A one-dimensional atom A₂B₂C with contact forces

The real line holds two bosons A of mass 2 and charge −1, two bosons B of mass 9 and charge −1 and a fixed centre C of charge 6. H = Σpᵢ²/2mᵢ + Σgᵢⱼδ(xᵢ − xⱼ) over ten pairs (ħ = 1), with the charges' products g(AA) = 1, g(AB) = 1, g(AC) = −6, g(BB) = 1 and g(BC) = −6. Is A₂B₂C stable, and where is the bottom E of its spectrum?

Decimal bounds, including those on the margin of stability, are rounded outwards (lower ones down, upper ones up). Percentages come from the printed bounds.

A pair of reduced mass μ has the cusp exp(−κ|x|), with κ = −μg: κ(AA) = −1 × 1 = −1, κ(AB) = −1 × 18/11 = −18/11, κ(AC) = 6 × 2 = 12, κ(BB) = −1 × 9/2 = −9/2 and κ(BC) = 6 × 9 = 54. So AC is bound at −½ × 12 × 6 = −36 and BC is bound at −½ × 54 × 6 = −162.

Share each particle's kinetic energy equally among its attractive pairs (one for A, one for B), which then have reduced masses μ(AC) = 2 and μ(BC) = 9. Dropping the AA, AB and BB repulsion leaves E ≥ −Σμg²/2 = −396.

Barta: E is at least the least Hψ/ψ of any positive ψ. The product ψ of the ten cusps cancels every δ, and decays in each gap at the rate a = Σκ of the pairs spanning it. With vᵢ = −∂ᵢ ln ψ/mᵢ, the 16 orderings up to reflection have
ordering | a | v | Hψ/ψ = −Σ½mv² | probability, rounded to sum to 1
AABBC | 85/11, 192/11, 1545/22, 132 | −85/22, −107/22, −129/22, −151/22, 0 | −17833/44 | 0.0634
AABCB | 85/11, 192/11, 1545/22, 1017/22 | −85/22, −107/22, −129/22, 0, 113/22 | −13729/44 | 0.1809
AACBB | 85/11, 192/11, 1116/11, 1017/22 | −85/22, −107/22, 0, 135/22, 113/22 | −1307/4 | 0.1253
ABABC | 85/11, 1259/22, 1545/22, 132 | −85/22, −11/2, −13/2, −151/22, 0 | −17833/44 | 0.0193
ABACB | 85/11, 1259/22, 1545/22, 1017/22 | −85/22, −11/2, −13/2, 0, 113/22 | −13729/44 | 0.0552
ABBAC | 85/11, 1259/22, 1273/11, 132 | −85/22, −11/2, −13/2, −179/22, 0 | −197171/484 | 0.0117
ABBCA | 85/11, 1259/22, 1273/11, 85/11 | −85/22, −11/2, −13/2, 0, 85/22 | −172355/484 | 0.2003
ABCAB | 85/11, 1259/22, 1259/22, 1017/22 | −85/22, −11/2, 0, 11/2, 113/22 | −13201/44 | 0.0677
ABCBA | 85/11, 1259/22, 1259/22, 85/11 | −85/22, −11/2, 0, 11/2, 85/22 | −146219/484 | 0.2026
ACABB | 85/11, 1273/11, 1116/11, 1017/22 | −85/22, 0, 157/22, 135/22, 113/22 | −15577/44 | 0.0189
ACBAB | 85/11, 1273/11, 1259/22, 1017/22 | −85/22, 0, 13/2, 11/2, 113/22 | −15577/44 | 0.0335
BAABC | 1017/22, 1259/22, 1545/22, 132 | −113/22, −11/2, −13/2, −151/22, 0 | −195155/484 | 0.0032
BAACB | 1017/22, 1259/22, 1545/22, 1017/22 | −113/22, −11/2, −13/2, 0, 113/22 | −150011/484 | 0.0092
BABAC | 1017/22, 1259/22, 1273/11, 132 | −113/22, −11/2, −13/2, −179/22, 0 | −17833/44 | 0.0020
BACAB | 1017/22, 1259/22, 1259/22, 1017/22 | −113/22, −11/2, 0, 11/2, 113/22 | −144203/484 | 0.0057
BBAAC | 1017/22, 1116/11, 1273/11, 132 | −113/22, −135/22, −157/22, −179/22, 0 | −17833/44 | 0.0011
The least value, in ABBAC, proves E ≥ −197171/484 ≥ −407.3781. The probabilities go as 1/Πa, halved for ABCBA and BACAB with no separate mirror image, and averaging with their unrounded values gives E ≤ −331.3903.

The v need not be a gradient. Squaring ∂ᵢ + mᵢvᵢ proves E ≥ −max Σ½mv² whenever the separation speeds of two neighbours, before and after their exchange, add up to at least −2g: −2 for AA, −2 for AB, 12 for AC, −2 for BB and 12 for BC. The centre C keeps v = 0. The optimum rounds to this, with v reversed and negated in mirror images.
ordering | v | Σ½mv²
AABBC | −3.3, −4.3, −5.28, −6.28, 0 | 332.3056
AABCB | −3.61, −4.61, −5.8, 0, 5.72 | 332.897
AACBB | −3.81, −4.81, 0, 6.2, 5.2 | 332.3122
ABABC | −3.42, −4.95, −5.97, −6.23, 0 | 332.2566
ABACB | −3.71, −5.4, −6.21, 0, 5.77 | 333.36625
ABBAC | −3.41, −4.88, −5.88, −7.62, 0 | 332.4421
ABBCA | −3.79, −5.24, −6.24, 0, 4.38 | 332.3269
ABCAB | −4.02, −5.8, 0, 5.79, 5.4 | 332.2845
ABCBA | −4.15, −5.76, 0, 5.76, 4.15 | 333.0434
ACABB | −4.24, 0, 7.19, 5.88, 4.88 | 332.4233
ACBAB | −4.28, 0, 6.2, 5.51, 4.96 | 332.3657
BAABC | −4.63, −5.1, −6.1, −6.21, 0 | 333.2245
BAACB | −5.01, −5.32, −6.32, 0, 5.79 | 332.0537
BABAC | −4.57, −5.1, −5.83, −7.72, 0 | 332.5405
BACAB | −5.46, −5.68, 0, 5.68, 5.46 | 332.8292
BBAAC | −4.49, −5.49, −6.76, −7.76, 0 | 332.2661
In ABBCA, for instance, AB has −1.45 − 0.55 = −2 with BABCA, BB has 2 × (−1) = −2, BC has 6.24 + 5.76 = 12 with ABCBA and CA has 4.38 + 7.62 = 12 with ABBAC. Hence E ≥ −333.36625.

For an upper bound, let the rate in a gap depend freely on the two groups that it separates: a = 8 for A–AB₂C, 47.8 for B–A₂BC, 128 for C–A₂B₂, 17.5 for A₂–B₂C, 58.3 for AB–ABC, 114 for AC–AB₂, 102 for B₂–A₂C and 70 for BC–A₂B.
ordering | probability | v | Σ½mv² | contacts Σga
AABBC | 0.0681 | −4, −4.75, −35/6, −58/9, 0 | 378.6 | 8 + 17.5 + 70 − 768 = −672.5
AABCB | 0.1823 | −4, −4.75, −35/6, 0, 239/45 | 318.6 | 8 + 17.5 − 420 − 286.8 = −681.3
AACBB | 0.1251 | −4, −4.75, 0, 271/45, 239/45 | 328.7 | 8 − 105 − 612 + 47.8 = −661.2
ABABC | 0.0204 | −4, −503/90, −5.85, −58/9, 0 | 377.7 | 8 + 58.3 + 70 − 768 = −631.7
ABACB | 0.0547 | −4, −503/90, −5.85, 0, 239/45 | 317.7 | 8 + 58.3 − 420 − 286.8 = −640.5
ABBAC | 0.0125 | −4, −503/90, −557/90, −7, 0 | 377.9 | 8 + 58.3 + 114 − 768 = −587.7
ABBCA | 0.2007 | −4, −503/90, −557/90, 0, 4 | 344.9 | 8 + 58.3 − 684 − 48 = −665.7
ABCAB | 0.0657 | −4, −503/90, 0, 5.25, 239/45 | 311.1 | 8 − 349.8 − 349.8 + 47.8 = −643.8
ABCBA | 0.1963 | −4, −503/90, 0, 503/90, 4 | 313.1 | 8 − 349.8 − 349.8 + 8 = −683.6
ACABB | 0.0192 | −4, 0, 6, 271/45, 239/45 | 342.1 | −48 − 684 + 102 + 47.8 = −582.2
ACBAB | 0.0336 | −4, 0, 557/90, 5.25, 239/45 | 342.9 | −48 − 684 + 58.3 + 47.8 = −625.9
BAABC | 0.0034 | −239/45, −5.25, −5.85, −58/9, 0 | 375.6 | 47.8 + 58.3 + 70 − 768 = −591.9
BAACB | 0.0092 | −239/45, −5.25, −5.85, 0, 239/45 | 315.7 | 47.8 + 58.3 − 420 − 286.8 = −600.7
BABAC | 0.0021 | −239/45, −5.25, −557/90, −7, 0 | 375.9 | 47.8 + 58.3 + 114 − 768 = −547.9
BACAB | 0.0055 | −239/45, −5.25, 0, 5.25, 239/45 | 309.0 | 47.8 − 349.8 − 349.8 + 47.8 = −604
BBAAC | 0.0012 | −239/45, −271/45, −6, −7, 0 | 375.1 | 47.8 + 102 + 114 − 768 = −504.2
The unrounded entries give E ≤ −331.7608, and sums of 3, 8 and 24 such functions, with identical particles told apart and then symmetrized, give −331.9177, −332.0284 and −332.1036 (3.7 s).

Against E ≤ −332.1036, relative gaps are 19% for shared kinetic energy, 23% for Barta and 0.16% for the unrounded v, whose bound is −332.6214 (50 ms). Dropping the AA repulsion lowers that to −336.660. Dropping the AB repulsion lowers that to −365.014. Dropping the BB repulsion lowers that to −357.621. Uncertified, the optimum's multipliers (and the trial state) give probability 0.197 (0.200) to ABBCA, 0.182 (0.192) to ABCBA and 0.186 (0.184) to AABCB, the trial state's three likeliest orderings, while ⟨δ⟩ is 3.67 (3.78) for AA, 6.86 (6.96) for AB, 8.67 (8.69) for AC, 23.32 (23.88) for BB and 51.30 (51.34) for BC.

The same bound on the fragments gives thresholds of at least −317.6640 for A + AB₂C, at least −298.6886 for A₂ + B₂C, at least −210.9257 for B + A₂BC, at least −188.8782 for AB + ABC, −162 for BC + A₂B, at least −66.3753 for B₂ + A₂C, −36 for AC + AB₂ and 0 for C + A₂B₂. So A₂B₂C is stable, by at least 14.4396, or about 4.3% of |E|.